A one-dimensional cluster A₂B with contact forces

The real line holds two bosons A of mass 1 and one particle B of mass 5. H = Σpᵢ²/2mᵢ + Σgᵢⱼδ(xᵢ − xⱼ) over three pairs (ħ = 1), where g(AA) = −1 and g(AB) = −1. Is A₂B stable, and where is the bottom E of its spectrum?

Decimal bounds, including those on the margin of stability, are rounded outwards (lower ones down, upper ones up). Percentages come from the printed bounds.

A pair of reduced mass μ has the cusp exp(−κ|x|), with κ = −μg: κ(AA) = 1 × 1/2 = 1/2 and κ(AB) = 1 × 5/6 = 5/6. So A₂ is bound at −½ × 1/2 × 1 = −1/4 and AB is bound at −½ × 5/6 × 1 = −5/12.

Hall–Post: the internal kinetic energy is the sum of the pairs' relative ones with weights (mᵢ + mⱼ)/7, and each weight divides that pair's energy. That gives E ≥ −(1/4)/(2/7) − 2 × (5/12)/(6/7) = −133/72 ≥ −1.8473.

Barta: E is at least the least Hψ/ψ of any positive ψ. The product ψ of the three cusps cancels every δ, and decays in each gap at the rate a = Σκ of the pairs spanning it. With vᵢ = −∂ᵢ ln ψ/mᵢ, the two orderings up to reflection have
ordering | a | v | Hψ/ψ = −Σ½mv² | probability
AAB | 4/3, 5/3 | −4/3, −1/3, 1/3 | −8/9 − 1/18 − 5/18 = −11/9 | 8/13
ABA | 4/3, 4/3 | −4/3, 0, 4/3 | −8/9 − 8/9 = −16/9 | 5/13
The least value, in ABA, proves E ≥ −16/9 ≥ −1.7778. The probabilities go as 1/Πa, halved for ABA with no separate mirror image, and averaging gives E ≤ −56/39 ≤ −1.4358.

The v need not be a gradient. Squaring ∂ᵢ + mᵢvᵢ proves E ≥ −max Σ½mv² whenever the separation speeds of two neighbours, before and after their exchange, add up to at least −2g: 2 for AA and 2 for AB. The optimum rounds to this, with v reversed and negated in mirror images.
ordering | v | Σ½mv²
AAB | −1.43, −0.43, 0.37 | 1.45715
ABA | −1.2, 0, 1.2 | 1.44
In AAB, for instance, AA has 2 × 1 = 2 and AB has 0.8 + 1.2 = 2 with ABA. Hence E ≥ −1.45715.

For an upper bound, let the rate in a gap depend freely on the two groups that it separates: a = 1.3 for A–AB and 1.8 for B–A₂.
ordering | probability | v | Σ½mv² | contacts Σga
AAB | 0.5909 | −1.3, −0.5, 0.36 | 1.294 | −1.3 − 1.8 = −3.1
ABA | 0.4091 | −1.3, 0, 1.3 | 1.690 | −1.3 − 1.3 = −2.6
The unrounded entries give E ≤ −1.4394, and sums of 3, 8 and 24 such functions, with identical particles told apart and then symmetrized, give −1.4435, −1.4443 and −1.4444 (0.58 s).

Against E ≤ −1.4444, relative gaps are 28% for Hall–Post, 23% for Barta and 0.37% for the unrounded v, whose bound is −1.4497 (6 ms). Uncertified, the optimum's multipliers (and the trial state) give probability 0.565 (0.584) to AAB and 0.435 (0.416) to ABA, while ⟨δ⟩ is 0.81 (0.79) for AA and 1.05 (1.05) for AB.

Thresholds are −5/12 for A + AB and −1/4 for B + A₂. So A₂B is stable, by at least 1.0277 and at most 1.0331, against A + AB.